Metropolis dynamics of an Ising chain with second-neighbour coupling

Each site of an infinite chain has a spin + or −. A configuration's weight has a factor 4 for each pair of equal neighbours, 2/3 for each equal pair at distance 2 and 2 for each + spin. Each site flips at the rate min(1, new weight/old weight). Bound the generator's gap Δ in equilibrium.

All bounds are rounded outwards (lower ones down, upper ones up), and net rates and the certificate's g − Σa are rounded down. The percentage width comes from the printed bounds.

Minus the generator is H = Σhᵢ, where hᵢ flips site i (the dot), and is a projector times the sum g of its two rates:
context | + → − | − → + | g
++·++ | 9/128 | 1 | 137/128
++·+− −+·++ | 1/32 | 1 | 33/32
++·−+ +−·++ | 1 | 8/9 | 17/9
++·−− +−·+− −+·−+ −−·++ | 1/2 | 1 | 3/2
+−·−+ | 1 | 1/18 | 19/18
+−·−− −−·−+ | 1 | 1/8 | 9/8
−+·+− | 1/72 | 1 | 73/72
−+·−− −−·+− | 2/9 | 1 | 11/9
−−·−− | 1 | 9/32 | 41/32

Path coupling gives Δ ≥ κ if a one-site difference between two copies always heals faster, by κ, than it spreads. It spreads to a neighbour at the difference of that neighbour's two flip rates. The worst contexts, one for each net rate:
context | healing rate | spreading rates at offsets −2,−1,1,2 | net
++−−·−−++ | 41/32 | 1/9, 7/8, 7/8, 1/9 | −199/288
+−−+·−−−− | 11/9 | 1/9, 7/9, 7/8, 5/32 | −67/96
−+++·+++− | 137/128 | 5/288, 119/128, 119/128, 5/288 | −0.824
++++·+++− | 137/128 | 5/128, 119/128, 119/128, 5/288 | −487/576
++++·++++ | 137/128 | 5/128, 119/128, 119/128, 5/128 | −111/128
So it fails.

On 2 free sites (in parentheses) between fixed ones, the slowest blocks of H are
++(++,+−,−+,−−)++: [[162,−81,−81,0], [−1152,2304,0,−1152], [−1152,0,2304,−1152], [0,−1024,−1024,2048]]/1152, characteristic polynomial x(x − 2)(576x² − 2257x + 1249), eigenvalues 0, 0.667, 2, 3.25
+−(++,+−,−+,−−)−+: [[8,−4,−4,0], [−8,16,0,−8], [−8,0,16,−8], [0,−1,−1,2]]/8, characteristic polynomial x(x − 2)(4x² − 13x + 6), eigenvalues 0, (13 − √73)/8, 2, (13 + √73)/8
+−(++,+−,−+,−−)−− (and 1 more with this spectrum): [[208,−64,−144,0], [−288,576,0,−288], [−288,0,576,−288], [0,−36,−81,117]]/288, characteristic polynomial x(x − 2)(576x² − 1802x + 819), eigenvalues 0, 0.552, 2, 2.58
−−(++,+−,−+,−−)−−: [[128,−64,−64,0], [−288,576,0,−288], [−288,0,576,−288], [0,−81,−81,162]]/288, characteristic polynomial x(x − 2)(144x² − 433x + 181), eigenvalues 0, 0.502, 2, 2.51

On 3 free sites, the slowest blocks of H are
+−(+++,++−,+−+,+−−,−++,−+−,−−+,−−−)−− (and 1 more with this spectrum): [[436,−144,−4,0,−288,0,0,0], [−288,496,0,−64,0,−144,0,0], [−288,0,864,−288,0,0,−288,0], [0,−288,−36,612,0,0,0,−288], [−256,0,0,0,384,−64,−64,0], [0,−288,0,0,−288,864,0,−288], [0,0,−16,0,−288,0,592,−288], [0,0,0,−36,0,−81,−81,198]]/288, eigenvalues 0, 0.481, 1.27, 2.10, 2.31, …
−−(+++,++−,+−+,+−−,−++,−+−,−−+,−−−)−−: [[292,−144,−4,0,−144,0,0,0], [−288,416,0,−64,0,−64,0,0], [−288,0,864,−288,0,0,−288,0], [0,−288,−36,612,0,0,0,−288], [−288,0,0,0,416,−64,−64,0], [0,−288,0,0,−288,864,0,−288], [0,0,−36,0,−288,0,612,−288], [0,0,0,−81,0,−81,−81,243]]/288, eigenvalues 0, 0.485, 1.20, 1.97, 2.23, …

A short certificate, checked exactly, is M = 0.5{h₁,h₂} + 0.5{h₂,h₃} + {h₁,h₃} + ΣᵢΣ_P aᵢ(P) g(P) Pᵢ ≥ 0, where h = Σg(P) P, with one projector P for each context:
context | g | a₁, a₂, a₃ | g − Σa
++·++ | 137/128 | 0.13, 0.4, 0.13 | 0.4103125
++·+− | 33/32 | 0.2, 0.3, 0.12 | 0.41125
++·−+ | 17/9 | 0.35, 0.8, 0.32 | 0.418
++·−− | 3/2 | 0.25, 0.55, 0.29 | 0.41
+−·++ | 17/9 | 0.25, 0.8, 0.42 | 0.418
+−·+− | 3/2 | 0.5, 0.4, 0.19 | 0.41
+−·−+ | 19/18 | −0.1, 0.9, −0.16 | 0.415
+−·−− | 9/8 | 0.2, 1.1, −0.59 | 0.415
−+·++ | 33/32 | 0.1, 0.3, 0.22 | 0.41125
−+·+− | 73/72 | 0.7, −0.8, 0.7 | 0.413
−+·−+ | 3/2 | 0.2, 0.4, 0.49 | 0.41
−+·−− | 11/9 | 0.05, 0.2, 0.56 | 0.412
−−·++ | 3/2 | 0.3, 0.6, 0.19 | 0.41
−−·+− | 11/9 | 0.53, 0.22, 0.06 | 0.412
−−·−+ | 9/8 | −0.6, 1.1, 0.21 | 0.415
−−·−− | 41/32 | 0, 0.9, −0.03 | 0.41125
The anticommutators have total weight 1 at each distance up to 2, as in H², and farther terms commute and have products ≥ 0. So the translates of M add up to at most H² − 0.41H, and Δ ≥ 0.41.

The transfer matrix on ++, +−, −+, −− is [[16,3,0,0], [0,0,4,12], [24,2,0,0], [0,0,6,8]]/3. From 81x⁴ − 648x³ + 1080x² − 720x − 1600 = 0 its top eigenvalue is 6.153, with left vector (1, 0.1736, 0.1024, 0.1992) and right (1, 0.8192, 1.389, 0.7970). Unrounded, these give P(+++) = 0.6006, P(++−) = 0.0923, P(+−+) = 0.0362, P(+−−) = 0.0623, P(−++) = 0.0923, P(−+−) = 0.0063, P(−−+) = 0.0623, P(−−−) = 0.0477.

Upper bounds. A test function Σₓe^(ikx)uₓ gives Δ ≤ f/S, its Dirichlet form over its variance, per site. Below, [w] is 1 where the string w occurs and 0 elsewhere. For u = [++] at k = 0, f sums probability × rate × |change|² over one direction of each move that contributes: +(−→+)+ 0.0362 × 1 × 4; ++(−→+)−+ 0.0331 × 8/9 × 1; ++(−→+)−− 0.0253 × 1 × 1; −+(−→+)− 0.00398 × 1 × 1; +−(−→+)++ 0.0331 × 8/9 × 1; +−(−→+)+− 0.00226 × 1 × 1; −−(−→+)+ 0.0270 × 1 × 1. S is the Fourier sum of the covariances at all distances, and both come from unrounded values. The best few distinct bounds from each length of string, with k the best multiple of π/2 or π/3 for each u:
u | mean | covariance at distance 0, 1, … | k | S | f | Δ ≤
spin | 0.583 | 0.660, 0.266, 0.0419 | 0 | 1.232 | 0.6393 | 0.519
[++] | 0.693 | 0.213, 0.121, 0.0406 | 0 | 0.5315 | 0.2622 | 0.494
[−−] | 0.110 | 0.0979, 0.0356, 0.00856 | 0 | 0.1818 | 0.1425 | 0.784
[+++] | 0.601 | 0.240, 0.160, 0.0906 | 0 | 0.7992 | 0.4124 | 0.517
[−−−] | 0.0477 | 0.0454, 0.0184, 0.00668 | 0 | 0.0980 | 0.0893 | 0.912
[++++] | 0.521 | 0.250, 0.180, 0.120, 0.0681 | 0 | 1.03 | 0.560 | 0.544
Optimizing u on 3, 4, 5, 7, 9 sites (4, 8, 16, 64, 256 parameters, 0.5 s) gives Δ ≤ 0.4812, 0.4755, 0.47461, 0.47448, 0.47448 at k = 0.

Lower bounds. Let εₘ be the least nonzero level of m consecutive terms with the worst fixed boundary. Terms more than 2 apart commute, so their products are ≥ 0, and ‖h‖ ≤ 17/9. Squaring the block and adding its translates, as Knabe did, then gives Δ ≥ (mεₘ − 2² × 17/9)/(m − 2), which no length below makes positive. More flexibly, a semidefinite program makes Σᵢⱼhᵢhⱼ/(m − |i − j|) − γΣhᵢ/m + Y⊗1 − 1⊗Y ≥ 0 on the block, where Y acts on the excited states of m − 1 terms, within each class of strings that they connect. Over all translates Y cancels and only distant products are missing, so H² ≥ γH and Δ ≥ γ.
m | largest matrix | εₘ ≥ | that boundary | unknowns in Y | γ | seconds
3 | 8 | 0.4814 | +−…−− | 96 | 0.454 | 0.08
4 | 16 | 0.4928 | +−…−+ | 448 | 0.4705 | 0.2
5 | 32 | 0.5005 | ++…++ | 1920 | 0.47402 | 2
6 | 64 | 0.4912 | ++…++ | – | not run | 0.05
7 | 128 | 0.4862 | ++…++ | – | not run | 0.1
8 | 256 | 0.4833 | ++…++ | – | not run | 0.6

What mattered at m = 5. Each version of that inequality is limited by a worst block state (uncertified), whose products at distance 0, 1, … add up to about the best γ, in units of its energy. With Y = 0 it has 6.7, 24.9, 36.8, 24.9, 6.7% of its energy on successive terms, whereas Y forces equal shares.
version | % of its energy in the leading contexts | products by distance | γ
Y = 0 | ++·++: 55, ++·−+: 12, +−·++: 12, ++·−−: 8, the rest: 13 | 1.345, −1.203, 0.198, 0.008, 0.001 | 0.347
no products beyond distance 2 | ++·++: 51, ++·−−: 11, −−·++: 11, ++·−+: 9, the rest: 18 | 1.329, −1.082, 0.209 | 0.456
full | ++·++: 45, ++·−−: 13, −−·++: 13, ++·−+: 9, the rest: 20 | 1.340, −1.097, 0.222, 0.009, 0.002 | 0.47402

So 0.47402 ≤ Δ ≤ 0.47448, a width of 0.097% of the upper bound.